Weighted Anderson clusters for the spin-(3/2, 1, 1) Heisenberg chain with pendant triangles

Each cell n ∈ ℤ has spins aₙ, bₙ and cₙ of lengths 3/2, 1 and 1 (ħ = 1), and

H = Σₙ [aₙ·aₙ₊₁ − aₙ·bₙ − aₙ·cₙ + 0.5 bₙ·cₙ].

Bound the ground-state energy per cell, e, by sharing each coupling among its copies in a finite cluster, equally and then optimally.

Gaps come from the printed, rounded bounds.

If the translates of K add up to H, then e is at least K's lowest level. All bounds are verified and rounded outwards. On the consecutive sites a₁, b₁, c₁, a₂, b₂ (written a₁…b₂), equal shares give

K = a₁·a₂ − (1/2) (a₁·b₁ + a₂·b₂) − a₁·c₁ + (1/2) b₁·c₁.

The lowest sectors of K begin at −5.7515 for total spin 0 (7 multiplets), −5.671 for 1 (18), −5.415 for 2 (21) and −4.978 for 3 (17). So e ≥ −5.752.

The lowest multiplet has ⟨a₁·b₁⟩ = 0.30 and ⟨a₂·b₂⟩ = 1.40. To first order, moving part of a negative coupling to a copy with a lower mean raises the level. Optimizing and rounding gives

K = a₁·a₂ − a₁·b₁ − a₁·c₁ + 0.5 b₁·c₁.

The lowest sectors of K begin at −5.303 for total spin 0, −5.5875 for 1, −5.5875 for 2 and −5.5875 for 3. So e ≥ −5.588. These shares leave b₂ out altogether.

Matrix-product states of bond dimension χ give e ≤ −5.014 (χ = 2), −5.056 (χ = 4), −5.079 (χ = 8), −5.086 (χ = 16), −5.088 (χ = 32) and −5.089 (χ = 48). For 7 of the 11 clusters tried, picked by their results, the table has the lower bound with equal shares, that level's total spin, and the bound with optimized shares. A gap is the distance to −5.089 as a fraction of |e| ≈ 5.089.

cluster | spins | states | equal shares | total spin | gap | optimized | gap | time
a₁…a₂ | 4 | 144 | −5.588 | 2 | 9.8% | −5.588 | 9.8% | 0.01 s
c₁…a₃ | 5 | 432 | −5.588 | degenerate | 9.8% | −5.588 | 9.8% | 0.01 s
a₁…c₂ | 6 | 1296 | −5.588 | 0 | 9.8% | −5.588 | 9.8% | 0.02 s
b₁…b₃ | 7 | 3888 | −6.351 | 1 | 25% | −5.588 | 9.8% | 0.1 s
c₁…c₃ | 7 | 3888 | −5.588 | 1 | 9.8% | −5.588 | 9.8% | 0.04 s
a₁…a₃ | 7 | 5184 | −5.313 | 3/2 | 4.4% | −5.300 | 4.1% | 0.1 s
a₁…b₃ | 8 | 15552 | −5.273 | 5/2 | 3.6% | −5.270 | 3.6% | 0.4 s

So −5.270 ≤ e ≤ −5.089. The lower bound comes from the row a₁…b₃, whose shares are listed below. The cluster b₁…b₃, which cuts a₁·a₂, a₁·b₁, a₁·c₁ on the left and a₃·a₄, a₃·c₃, b₃·c₃ on the right, leaves an optimized gap of 0.499, which is 2.4 times the 0.211 of a₁…a₃, which cuts a₀·a₁ on the left and a₃·a₄, a₃·b₃, a₃·c₃ on the right.

On a₁…b₃, the rounded shares below, listed from left to right, prove e ≥ −5.270. At the optimum, some state of the lowest level gives all copies of a term one mean. The means are uncertified.

term | copies' means at equal shares | new shares | common mean at the optimum | trial state
aₙ·aₙ₊₁ | −2.81, −2.90 | 0.55, 0.45 | −2.855 | −2.654
aₙ·bₙ | 1.43, 1.46, 1.44 | −0.451, −0.186, −0.363 | 1.446 | 1.468
aₙ·cₙ | 1.47, 1.47 | −0.586, −0.414 | 1.466 | 1.468
bₙ·cₙ | 0.99, 1.00 | 0.315, 0.185 | 0.996 | 1.000

With coupling J on bₙ·cₙ, the cluster a₁…b₂ has these rounded best shares. The upper bounds use χ ≤ 16.

J | equal-share bound | shares of aₙ·bₙ | e ≥ | e ≤
0.25 | −5.851 | −1, 0 | −5.838 | −5.336
0.75 | −5.992 | −1, 0 | −5.554 | −4.913
1 | −6.395 | −1, 0 | −5.804 | −5.163
1.5 | −7.343 | −1, 0 | −6.75 | −5.809